Lowest level of a nonomino with free and attractive walls

· · A B
C D E ·
F G H I

In the union of these 9 unit squares, a particle has the energy ∫|∇ψ|² + ∮αψ², so that ∂ψ/∂n + αψ = 0 on the boundary. Here α = −1 along the right of E; and α = 0 (free, or Neumann) on every other wall. Bound the lowest eigenvalue λ, in the continuum. Where is the coarse lower bound's slack?

Bounds are rounded outwards (lower ones down, upper ones up). Gaps come from the printed bounds.

A constant ψ gives λ ≤ (−1×1)/9 = −1/9. Along a straight run of squares, the energy per unit probability is at least the lowest level of an interval with the same length and end coefficients.

direction | runs | length | α at the ends | level ≥
along x | AB | 2 | 0, 0 | 0
along x | CDE | 3 | −1, 0 | −1.010
along x | FGHI | 4 | 0, 0 | 0
along y | AEH | 3 | 0, 0 | 0
along y | B, I | 1 | 0, 0 | 0
along y | CF, DG | 2 | 0, 0 | 0

No square's two runs are cheaper than C's, so slicing gives λ ≥ −1.01.

From above, try a piecewise bilinear ψ with these corner values:

 ·  · 16 15 16
10 11 14 19 16
10 11 13 18 15
10 11 13 14 15

Summed over A to I, ∫|∇ψ|² = (66 + 46 + 6 + 40 + 156 + 6 + 24 + 94 + 46)/6 = 242/3 and ∫ψ² = (9240 + 9820 + 3972 + 5422 + 9294 + 3972 + 5196 + 7612 + 8668)/36 = 15799/9. The integral of ψ² is 1027/3 where α = −1. So λ ≤ −2355/15799 ≤ −0.1490.

Hersch's method gives each shared edge its own number p, and adds p∫ψ² over that edge to the energy on one side and −p∫ψ² on the other, which changes nothing in total. Each square then separates into intervals with these Robin coefficients at their ends (α at walls), and λ is at least the lowest square's level. The table gives each interval's two coefficients and its ground state, with rounded constants and coordinates measured within the square, and adds up the exact levels, each rounded down.

square | x ends: ground state | y ends: ground state | level ≥
A | (0, 0.23): cos(0.462x) | (−0.41, 0): cosh(0.687(1−y)) | 0.213 − 0.473 = −0.260
B | (−0.23, 0): cosh(0.499(1−x)) | (0, 0): 1 | −0.249
C | (0, −0.24): cosh(0.510x) | (0, 0): 1 | −0.261
D | (0.24, −0.42): cosh(0.546x + 0.47) | (0.04, 0): cos(0.199(1−y)) | −0.299 + 0.039 = −0.260
E | (0.42, −1): cosh(1.10x + 0.40) | (0.65, 0.41): cos(0.981y − 0.59) | −1.219 + 0.962 = −0.257
F | (0, −0.24): cosh(0.510x) | (0, 0): 1 | −0.261
G | (0.24, −0.36): cosh(0.464x + 0.57) | (0, −0.04): cosh(0.201y) | −0.215 − 0.041 = −0.256
H | (0.36, 0.23): cos(0.747x − 0.45) | (0, −0.65): cosh(0.905y) | 0.558 − 0.819 = −0.261
I | (−0.23, 0): cosh(0.499(1−x)) | (0, 0): 1 | −0.249

Hence λ ≥ −0.261, set by C, F and H. Subdividing tightens this. Each row below uses the optimal p on its grid for the lower bound, and Rayleigh–Ritz with piecewise biquadratic functions for the upper one. Graded parts grow as 1:3:5:… from both ends.

parts per side | numbers p | functions | lower | upper | gap/(−upper) | time
1 | 10 | 53 | −0.256 | −0.196 | 31% | 8 ms
2 equal | 56 | 177 | −0.225 | −0.202 | 11% | 20 ms
4 graded | 256 | 641 | −0.2114 | −0.2052 | 3.0% | 30 ms
8 graded | 1088 | 2433 | −0.2075 | −0.2058 | 0.83% | 90 ms
16 graded | 4480 | 9473 | −0.20639 | −0.20598 | 0.20% | 0.4 s

With undivided squares, the best p makes all 9 levels equal, and their Lagrange multipliers act as probabilities. On the best trial state the 9 inequalities have a total slack of −0.20598 − (−0.256) ≈ 0.050. The shares, uncertified, are:

square | multiplier | trial probability | slack
E | 24.3% | 20.2% | 46.0%
A | 17.1% | 15.1% | 21.6%
B | 12.5% | 13.8% | 6.0%
H | 11.8% | 11.9% | 16.9%
I | 9.6% | 11.5% | 7.1%
D | 7.8% | 8.7% | 0.6%
G | 7.4% | 7.6% | 1.5%
C | 4.8% | 5.7% | 0.1%
F | 4.7% | 5.5% | 0.2%